Sturmian bounds for H₆⁵⁺ as a piece of the triangular lattice

Nuclei 1–6, each of charge 1, are fixed in the xy plane at (0,0), (1,1), (3,1), (5,1), (7,1) and (9,1), with x in units of 0.5 and y in units of 0.5√3. An electron in ℝ³, at distances r₁, …, r₆ from them, has H = −½Δ − 1/r₁ − … − 1/r₆ in atomic units. We enclose its ground energy E.

Bounds are rounded outwards (lower ones down, upper ones up), and the ratios Mv/v up for E's lower bound and down for its upper one. Gaps and percentages of −E come from the printed bounds.

The point group is Cs, and no two sites are equivalent. The table gives the distances Rᵢⱼ, the potential of the other charges Zⱼ, and ⟨H⟩ (rounded up) in each nucleus's own 1s orbital. Distances, overlaps and matrices are shown rounded, but used unrounded.
site | to 1 | to 2 | to 3 | to 4 | to 5 | to 6 | Σ Zⱼ/Rᵢⱼ | 1s energy
1 | 0 | 1 | 1.73 | 2.65 | 3.61 | 4.58 | 2.45 | −2.62
2 | 1 | 0 | 1 | 2 | 3 | 4 | 3.08 | −3.01
3 | 1.73 | 1 | 0 | 1 | 2 | 3 | 3.41 | −3.28
4 | 2.65 | 2 | 1 | 0 | 1 | 2 | 3.38 | −3.27
5 | 3.61 | 3 | 2 | 1 | 0 | 1 | 3.11 | −3.03
6 | 4.58 | 4 | 3 | 2 | 1 | 0 | 2.30 | −2.49
Site 3 gives E ≤ −3.28, and merging all 6 units of charge gives E ≥ −18.

In the inner product of −½Δ + k²/2, k/rᵢ = Σₙ Pᵢₙ/n, where Pᵢₙ projects on the n² Sturmians of shell n about site i (hydrogen orbitals, all with exponent k). So H ≥ −k²/2 exactly when K = Σ ZᵢPᵢₙ/n is at most k (Birman–Schwinger). Past shell N, replacing 1/n by 1/(N+1) raises K and gives a lower bound on E, while replacing it by 0 gives an upper bound. As Σₙ Pᵢₙ = 1, either leaves a finite matrix.

For N = 1, K ≤ 3 + ½Σ ZᵢPᵢ₁, and that sum's nonzero eigenvalues are those of Mᵢⱼ = S(Rᵢⱼ)Zⱼ, with the overlap S(R) = (1+kR)e^(−kR). For a positive v, the top one lies between the least and greatest (Mv)ᵢ/vᵢ (Collatz–Wielandt). At k = 3.7, S(1) = 0.116, S(1.73) = 0.012, S(2) = 0.0051, S(2.65) = 0.00060 and the rest are under 0.0005. Here are M and a v:
M | 1 | 2 | 3 | 4 | 5 | 6 | v | Mv/v
1 | 1 | 0.116 | 0.012 | 0.001 | <0.001 | <0.001 | 1 | 1.130
2 | 0.116 | 1 | 0.116 | 0.005 | <0.001 | <0.001 | 1 | 1.238
3 | 0.012 | 0.116 | 1 | 0.116 | 0.005 | <0.001 | 1 | 1.250
4 | 0.001 | 0.005 | 0.116 | 1 | 0.116 | 0.005 | 1 | 1.244
5 | <0.001 | <0.001 | 0.005 | 0.116 | 1 | 0.116 | 1 | 1.238
6 | <0.001 | <0.001 | <0.001 | 0.005 | 0.116 | 1 | 1 | 1.122
So K ≤ 3 + 1.250/2 ≤ 3.7, and E ≥ −6.845.
For the upper bound, K ≥ Σ ZᵢPᵢ₁. At k = 1.9, S(1) = 0.434, S(1.73) = 0.160, S(2) = 0.107, S(2.65) = 0.040, S(3) = 0.022, S(3.61) = 0.0083, S(4) = 0.0043 and S(4.58) = 0.0016. Here are M and a v:
M | 1 | 2 | 3 | 4 | 5 | 6 | v | Mv/v
1 | 1 | 0.434 | 0.160 | 0.040 | 0.008 | 0.002 | 2 | 2.063
2 | 0.434 | 1 | 0.434 | 0.107 | 0.022 | 0.004 | 3 | 2.035
3 | 0.160 | 0.434 | 1 | 0.434 | 0.107 | 0.022 | 4 | 1.930
4 | 0.040 | 0.107 | 0.434 | 1 | 0.434 | 0.107 | 4 | 1.913
5 | 0.008 | 0.022 | 0.107 | 0.434 | 1 | 0.434 | 3 | 2.038
6 | 0.002 | 0.004 | 0.022 | 0.107 | 0.434 | 1 | 2 | 1.918
So K reaches 1.913 ≥ 1.9, and E ≤ −1.805.

More shells, with k tuned, give these bounds in interval arithmetic. Only functions invariant under Cs are needed, as the ground state is positive.
N | functions | tail 6/(N+1) | lower | upper | gap/(−E) | time
1 | 6 | 3 | −6.55 | −1.87 | 124% | 30 ms
2 | 24 | 2 | −4.55 | −2.58 | 52% | 20 ms
3 | 60 | 3/2 | −4.06 | −3.14 | 24% | 30 ms
4 | 120 | 6/5 | −3.90 | −3.46 | 12% | 40 ms
6 | 336 | 6/7 | −3.813 | −3.718 | 2.5% | 0.1 s
8 | 720 | 2/3 | −3.799 | −3.768 | 0.82% | 0.4 s
11 | 1716 | 1/2 | −3.7935 | −3.7834 | 0.27% | 2.8 s
From N = 6 to 11 the gap falls like N^−3.7. The upper bound passes site 3's −3.28 by N = 4. An uncertified Ritz calculation in 294 Gaussians gives −3.790.

A cut only misprices the weight beyond it. Here, uncertified, are the N = 11 trial state's weights ⟨Pᵢₙ⟩ in percent, the Gaussians' ⟨1/rᵢ⟩ = −∂E/∂Zᵢ, and the same derivative of the N = 2 lower bound.
site | n=1 | 2 | 3 | 4 | 5 | 6 | n>6 | ⟨1/rᵢ⟩ | at N=2
1 | 4.2 | 13.1 | 23.4 | 23.9 | 16.8 | 8.8 | 9.8 | 0.546 | 0.984
2 | 17.9 | 25.7 | 24.5 | 16.5 | 7.9 | 3.5 | 4.0 | 0.818 | 1.29
3 | 45.3 | 31.2 | 16.4 | 3.7 | 2.0 | 0.5 | 0.9 | 1.21 | 1.51
4 | 41.2 | 30.7 | 19.0 | 5.0 | 2.6 | 0.4 | 1.1 | 1.16 | 1.37
5 | 14.7 | 21.3 | 25.6 | 18.5 | 10.6 | 4.4 | 4.9 | 0.748 | 1.09
6 | 1.8 | 6.7 | 15.3 | 21.5 | 21.1 | 15.1 | 18.5 | 0.438 | 0.862
So ⟨−½Δ⟩ ≈ −3.790 + 0.546 + 0.818 + 1.21 + 1.16 + 0.748 + 0.438 ≈ 1.1. Cutting only some sites from 8 shells to 2 drops the lower bound from −3.799 to −4.038 for {6} (6.3% of −E), −3.976 for {1} (4.7%), −3.916 for {5} (3.1%), −3.896 for {2} (2.6%), −3.827 for {4} (0.74%) and −3.821 for {3} (0.58%).

Taking one nucleus away, with the others fixed, releases its repulsion less the rise in E:
removed | N | new E | repulsion lost | net energy released
1 | 16 | [−3.3337, −3.3312] | [2.450, 2.451] | [1.987, 2.002]
2 | 10 | [−3.200, −3.188] | [3.083, 3.084] | [2.477, 2.501]
3 | 10 | [−2.912, −2.894] | [3.410, 3.411] | [2.510, 2.540]
4 | 10 | [−2.951, −2.931] | [3.377, 3.378] | [2.514, 2.546]
5 | 10 | [−3.237, −3.222] | [3.110, 3.111] | [2.538, 2.565]
6 | 10 | [−3.4090, −3.4010] | [2.301, 2.302] | [1.908, 1.928]
These bounds don't decide whether losing 3, 4 or 5 releases most.